A spin-1 Coulomb problem with Rashba coupling, in a Zeeman field

In effective atomic units, H = ½p² + 0.25(S_xp_y − S_yp_x) − S_z − 1/r, with spin-1 matrices S. Enclose E, the lowest level with J_z = L_z + S_z = −1, in the 2D continuum.

Bounds, including intermediate ones, are rounded outwards (lower ones down, upper ones up). Gaps and percentages come from the printed numbers.

Without the attraction, H₀ has the lowest band ½p² − √((0.25p_y)² + (0.25p_x)² + 1²). At its minimum the spin lies along the field, and the energy is E₀ = −1.

Absorbing the coupling into a matrix gauge field costs at most (0.0625 + 0.0625)/2, so the diamagnetic inequality gives E ≥ −2 − 0.0625 − 1 = −3.0625. Giving 0.47p² to the attraction puts its lowest level in this sector, n = 1/2, at −2/0.94. Then the band of H₀ − 0.47p² starts at −0.25²/0.12 − 0.06·1²/0.125 ≥ −1.00084. Together, E ≥ −3.12850. From above, the trial function e^(−λr) with n, m, spin = 1/2, 0, −1 has ⟨H⟩ = 0.5λ² − 2λ + 1, and λ = 2 gives E ≤ −1.

To prove E ≥ ε, show that H − ε has no negative eigenvalue. For a share t of the kinetic energy, write H − ε = [t(p² + λ²)/2 − 1/r] + W. The bracket is diagonal in the Sturmians, which are Coulomb functions with the common exponent λ and ⟨1/r⟩ = 1. Its entries are tλn − 1, with n = radial nodes + |m| + ½, so only the first few are negative. If W ≥ 0, then W ≥ WP(PWP)⁻¹PW for any projector P (Aronszajn), and with P on a few Sturmians that leaves a finite matrix. For one function φ, with w = ⟨s, Wφ⟩ on each Sturmian s, the determinant changes sign, so that one negative eigenvalue is lifted, if ⟨φ, Wφ⟩ + Σw²/(tλn − 1) < 0. Sturmians left out of a table have w = 0.

Take t = 0.89, λ = 1.3 and ε = −1.83. Then the band of H₀ − 0.445p² starts at −1. That is at least ε + tλ²/2 = −1.07795, so W ≥ 0. For the single Sturmian φ with n, m, spin = 1/2, 0, −1,
  Wφ = [0.0715/r + 0.985 + 0.25(S_xp_y − S_yp_x) − S_z]φ.
The table has each operator's element between s and φ at λ = 1. By scaling, w is their sum with the weights 0.985/1.3 ≈ 0.75769, 0.25 and −1/1.3 ≈ −0.76923, plus 0.0715 for s = φ.
s (n, m, spin) | overlap | S_xp_y − S_yp_x | S_z | w | tλn − 1 | w²/(tλn − 1)
1/2, 0, −1 | 1/2 | 0 | −1/2 | 0.8350 | −0.4215 | −1.654
3/2, 0, −1 | −1/2 | 0 | 1/2 | −0.7635 | 0.7355 | 0.7926
3/2, −1, 0 | 0 | −1/2 | 0 | −0.1250 | 0.7355 | 0.02124
The last column and ⟨φ, Wφ⟩ = 0.8350 add up to −0.0052 < 0. That lifts the bracket's only negative entry, so E ≥ −1.83.

Now P takes all Sturmians with n ≤ N. The upper bound is Rayleigh–Ritz's in the same shells, with its own λ, and both are checked in interval arithmetic.
N | functions | λ | t | lower | upper | gap/binding | seconds, given λ
1/2 | 1 | 2.1 | 0.37 | −1.82 | −1.000 | 9.3 | 0.009
3/2 | 3 | 1.6 | 0.29 | −1.38 | −1.050 | 3.7 | 0.009
5/2 | 6 | 1.3 | 0.26 | −1.22 | −1.086 | 1.5 | 0.009
9/2 | 12 | 1 | 0.22 | −1.111 | −1.0870 | 0.27 | 0.01
13/2 | 18 | 0.8 | 0.277 | −1.08889 | −1.08833 | 0.0063 | 0.01
19/2 | 27 | 0.8 | 0.27 | −1.0884549 | −1.08845182 | 3.5e-5 | 0.009
27/2 | 39 | 0.8 | 0.27 | −1.0884524875 | −1.0884524846 | 3.3e-8 | 0.01
The binding energy obeys 0.0884524846 ≤ E₀ − E ≤ 0.0884524875, and relative gaps use its lower end. The earlier lower bounds fall short of the best upper one by 2230% (diamagnetic inequality), 2310% (shared kinetic energy) and 838% (one-function projection).

Perturbation theory from −2 adds 1 at first order, and −0.03125 (|m| = 1) at second order. Its total, −1.0313, is above the best upper bound by 65% of the binding energy.

The best Ritz function's moments (uncertified), with the first trial's in brackets, are ⟨1/r⟩ ≈ 0.428 (4.00), ⟨r⟩ ≈ 6.24 (0.500), ⟨S_xp_y − S_yp_x⟩ ≈ −0.118 (0) and ⟨S_z⟩ ≈ 0.860 (−1.00). The weights of abs(m) = 0, 1 and 2 are 0.0623, 0.0156 and 0.9221.

Other levels, bounded the same way:
sector | level | lower | upper | level − E ≥ | ≤
J_z = 1 | 1 | −3.023144 | −3.023143 | −1.934692 | −1.934690
J_z = 0 | 1 | −2.073555 | −2.073554 | −0.985103 | −0.985101
J_z = 2 | 1 | −1.233209 | −1.233206 | −0.144757 | −0.144753

Varying the Zeeman field:
Zeeman field | E₀ | binding at least | at most
0 | −0.03125 | 2.000179 | 2.000180
0.5 | −0.5 | 1.039123 | 1.039124
1 | −1 | 0.088452 | 0.088453
2 | −2 | 0.082778 | 0.082779
4 | −4 | 0.081314 | 0.081316